Order of two Bloch levels at Γ in a face-centred cubic lattice with space group Fm3̄c

A particle in the infinite continuum has H = −∇² + V, with

V = 2 C₁ + 0.8 C₂ + C₃
C₁ = cos 2x + cos 2y + cos 2z
C₂ = cos 4x cos 2y + cos 4x cos 2z + cyclic
C₃ = cos 5x cos 3y cos z − cos 5x cos y cos 3z + cyclic

Lengths are in units of a/2π and energies of (2πħ/a)²/2m, for a cube of side a. Reciprocal vectors G = (h, j, l) have integer entries that are all even or all odd, and |G|² = h² + j² + l².

At Bloch vector k = (0, 0, 0), sector A is odd under (x, y, z) → (−y, −x + π, z), (z, y + π, x) and (x, −y, z). Sector B is even under (−x, y, z), and odd under (−y, −x + π, z) and (−z, y + π, −x). Bound their lowest levels, E_A and E_B, and Δ = E_B − E_A. “+ cyclic” adds the two images, under x → y → z → x, of all the terms before it in its sum.

Bounds are rounded outwards (lower ones down, upper ones up), and each term in a sum's upper bound is rounded up. Percentages, and bounds on Δ for this V, come from the printed numbers.

Term by term V ≥ −(2×3 + 0.8×6 + 1×6) = −16.8, and subdividing the cell proves V ≥ v = −10.9.

Sector A has symmetrized waves of kinetic energy 3, 11, 19, …, of which six are needed.

function | kinetic energy t | mean square
f₁ = sin x sin y sin z | 3 | 1/8
f₂ = sin 3x sin y sin z + cyclic | 11 | 3/8
f₃ = sin 3x sin 3y sin z + cyclic | 19 | 3/8
f₄ = sin 5x sin y sin z + cyclic | 27 | 3/8
f₅ = sin 5x sin 3y sin z + sin 5x sin y sin 3z + cyclic | 35 | 3/4
f₆ = sin 6x sin 4y sin 2z − sin 6x sin 2y sin 4z + cyclic | 56 | 3/4

C₁f₁ = −(3/2) f₁ + (1/2) f₂
C₂f₁ = (1/2) f₂ − (1/2) f₃ − (1/2) f₄ + (1/4) f₅
C₃f₁ = (1/8) f₆
Vf₁ = −3 f₁ + 1.4 f₂ − 0.4 f₃ − 0.4 f₄ + 0.2 f₅ + 0.125 f₆

So f₁ has energy θ = 3 − 3 = 0, and squared couplings (after normalization) w₂ = 1.4²×3 = 5.88, w₃ = 0.4²×3 = 0.48, w₄ = 0.4²×3 = 0.48, w₅ = 0.2²×6 = 0.24 and w₆ = 0.125²×6 = 0.09375. Orthogonal to f₁, H ≥ t + v ≥ 11 − 10.9 = 0.1. By the Schur complement, any E below 0.1 with Σ w/(t + v − E) ≤ θ − E is a lower bound. At E = −2.42 the sum is 5.88/2.52 + 0.48/10.52 + 0.48/18.52 + 0.24/26.52 + 0.09375/47.52 ≤ 2.334 + 0.046 + 0.026 + 0.010 + 0.002 = 2.418, and θ − E = 2.42, so E_A ≥ −2.42. Temple's inequality, with variance Σw = 7.17375 and the second level at least 0.1, gives 0 − 7.17375/0.1 ≥ −71.74. V averages −2.8 in f₂, so f₁ + u f₂ has energy (8.4 u + 24.6 u²)/(1 + 3 u²), and u = −0.16 gives E_A ≤ −0.66.

Sector B starts at t = 3, 11, 19, …, of which nine are needed.

function | t | mean square
g₁ = cos x cos y cos z | 3 | 1/8
g₂ = cos 3x cos y cos z + cyclic | 11 | 3/8
g₃ = cos 3x cos 3y cos z + cyclic | 19 | 3/8
g₄ = cos 4x cos 2y − cos 4x cos 2z + cyclic | 20 | 3/2
g₅ = cos 5x cos y cos z + cyclic | 27 | 3/8
g₆ = cos 5x cos 3y cos z + cos 5x cos y cos 3z + cyclic | 35 | 3/4
g₇ = cos 6x cos 2y − cos 6x cos 2z + cyclic | 40 | 3/2
g₈ = cos 6x cos 4y − cos 6x cos 4z + cyclic | 52 | 3/2
g₉ = cos 6x cos 4y cos 2z − cos 6x cos 2y cos 4z + cyclic | 56 | 3/4

C₁g₁ = (3/2) g₁ + (1/2) g₂
C₂g₁ = (1/2) g₂ + (1/2) g₃ + (1/2) g₅ + (1/4) g₆
C₃g₁ = (1/8) g₄ + (1/8) g₇ + (1/8) g₈ + (1/8) g₉
Vg₁ = 3 g₁ + 1.4 g₂ + 0.4 g₃ + 0.125 g₄ + 0.4 g₅ + 0.2 g₆ + 0.125 g₇ + 0.125 g₈ + 0.125 g₉

Here θ = 3 + 3 = 6, and w₂ = 1.4²×3 = 5.88, w₃ = 0.4²×3 = 0.48, w₄ = 0.125²×12 = 0.1875, w₅ = 0.4²×3 = 0.48, w₆ = 0.2²×6 = 0.24, w₇ = 0.125²×12 = 0.1875, w₈ = 0.125²×12 = 0.1875 and w₉ = 0.125²×6 = 0.09375. E must stay below 11 − 10.9 = 0.1. At E = −0.79 the sum is 5.88/0.89 + 0.48/8.89 + 0.1875/9.89 + 0.48/16.89 + 0.24/24.89 + 0.1875/29.89 + 0.1875/41.89 + 0.09375/45.89 ≤ 6.607 + 0.054 + 0.019 + 0.029 + 0.010 + 0.007 + 0.005 + 0.003 = 6.734, and θ − E = 6.79, so E_B ≥ −0.79. Temple fails, as 0.1 ≤ θ. V averages 2.8 in g₂, so g₁ + u g₂ has energy (6 + 8.4 u + 41.4 u²)/(1 + 3 u²), and u = −0.16 gives E_B ≤ 5.31.

So far −0.13 ≤ Δ ≤ 7.73, which leaves the order open. Now let P project on a sector's n functions of least kinetic energy, listed above or not. Ritz's upper bound ignores the rest. Schur's lower bound keeps the couplings to them, but lowers V to −10.9 among them. Aronszajn's lowers W = V + 10.9 ≥ 0 to WP(PWP)⁻¹PW, and also bounds the second level, which Temple's inequality needs.

sector | n | Ritz (upper) | Schur | Aronszajn | Temple | (upper − best lower)/splitting | time
A | 1 | 0.00 | −2.42 | −2.07 | −2.59 | 34% | 5 ms
A | 3 | −0.760 | −0.863 | −0.857 | −0.981 | 1.6% | 4 ms
A | 7 | −0.8322 | −0.8354 | −0.8353 | −0.8473 | 0.051% | 4 ms
A | 17 | −0.834832 | −0.834852 | −0.834852 | −0.835005 | 0.00033% | 5 ms
B | 1 | 6.00 | −0.79 | −0.41 | −9.86 | 105% | 4 ms
B | 3 | 5.31 | 5.19 | 5.19 | 5.00 | 2.0% | 3 ms
B | 7 | 5.280 | 5.259 | 5.259 | 5.202 | 0.34% | 5 ms
B | 16 | 5.26476 | 5.26444 | 5.26444 | 5.26252 | 0.0052% | 5 ms
B | 36 | 5.2645014 | 5.2644997 | 5.2644997 | 5.2644770 | 2.8×10⁻⁵% | 8 ms

Hence 6.0993317 ≤ Δ ≤ 6.0993534, and A is lower. Among all the levels at this k (uncertified), E_A is band 2 and E_B is band 15.

First-order perturbation theory gives Δ = 6. Second order gives 0 − 5.88/8 − 0.48/16 − 0.48/24 − 0.24/32 − 0.09375/53 ≈ −0.794 for A, which is provably too high, by about 0.67% of |Δ|. For B it gives 6 − 5.88/8 − 0.48/16 − 0.1875/17 − 0.48/24 − 0.24/32 − 0.1875/37 − 0.1875/49 − 0.09375/53 ≈ 5.186, which is provably too low, by about 1.3% of |Δ|.

By Hellmann–Feynman, ⟨C⟩ is a level's slope in that term's amplitude. The means in the converged states are uncertified, and the last column is proved.

term | mean in f₁ | in state A | in g₁ | in state B | Δ without the term
C₁ | −3/2 | −1.99 | 3/2 | 1.01 | [0.00801, 0.00802]
C₂ | 0 | −0.86 | 0 | −0.41 | [5.87, 5.88]
C₃ | 0 | −0.001 | 0 | −0.07 | [6.13, 6.14]